The third gap of the optical lattice 2 cos 2x

An atom on the infinite line has H = −d²/dx² + V with V = 2 cos 2x, of period π, in recoil units. Bound the gap between bands 3 and 4.

Bounds are rounded outwards (lower ones down, upper ones up). Percentages, and bounds on the gap for this V, come from the printed numbers.

V is even, so by Floquet theory gap n lies between the levels aₙ and bₙ that grow out of cos nx and sin nx. Here they are a₃ and b₃, of antiperiod π. Adding the amplitudes gives V ≥ v = −2.

a₃ is the second level among cos x, cos 3x, cos 5x, …, where
V cos x = cos x + cos 3x
V cos 3x = cos x + cos 5x
V cos 5x = cos 3x + cos 7x
Twice the mean of f(H − E)g, for f and g up to cos 5x, is the matrix

  [2 − E, 1, 0]
  [1, 9 − E, 1]
  [0, 1, 25 − E]

At E = 9.07847 its pivots in Gaussian elimination (exact in sign) are −7.08, 0.0628 and −0.00116. As two are negative, min–max gives a₃ < 9.07847. On the omitted waves H − E ≥ q² + v − E, where q ≥ 7 is the wave number. So the Schur complement is at least the matrix minus Σ uuᵀ/(q² + v − E), with u each wave's column of couplings. For the lower bound take E = 9.07836:

omitted | u | denominator
cos 7x | (0, 0, 1) | 49 − 2 − 9.07836 = 37.92164

The entries that change are
(3, 3): 15.92164 − 1/37.92164 ≈ 15.8952698

The pivots become −7.08, 0.0629 and 0.000976. As only one is negative, a₃ ≥ 9.07836.

b₃ is the second level among sin x, sin 3x, sin 5x, …, where
V sin x = −sin x + sin 3x
V sin 3x = sin x + sin 5x
V sin 5x = sin 3x + sin 7x
Up to sin 5x the matrix is

  [−E, 1, 0]
  [1, 9 − E, 1]
  [0, 1, 25 − E]

At E = 9.04784 its pivots are −9.05, 0.0627 and −0.000972. As two are negative, b₃ < 9.04784. For the lower bound take E = 9.04773:

omitted | u | denominator
sin 7x | (0, 0, 1) | 49 − 2 − 9.04773 = 37.95227

The entries that change are
(3, 3): 15.95227 − 1/37.95227 ≈ 15.925921

The pivots become −9.05, 0.0628 and 0.00108. As only one is negative, b₃ ≥ 9.04773.

So 0.03052 ≤ a₃ − b₃ ≤ 0.03074. With other numbers of waves in each sector:

waves | b₃ | a₃ | uncertainty/gap | time
2 | [9.039, 9.110] | [9.069, 9.141] | 467% | 3 ms
3 | [9.04773, 9.04784] | [9.07836, 9.07847] | 0.72% | 5 ms
4 | [9.04773925, 9.04773930] | [9.07836884, 9.07836889] | 0.00033% | 4 ms

The gap therefore lies in [0.03062954, 0.03062964].

Perturbatively, a₃ − b₃ is about twice the amplitude for scattering from wave number −3 to 3. Keeping only forward steps:
−3 → −1 → 1 → 3: 1×1×1/(8×8) ≈ 0.01563
Twice that is about 0.0313, which is 1.02 times the true value.

Changing one amplitude:

amplitude of cos 2x | a₃ − b₃
0.5 | [0.000487, 0.000488]
1 | [0.00388, 0.00389]
2 | [0.0306, 0.0307]
4 | [0.229, 0.230]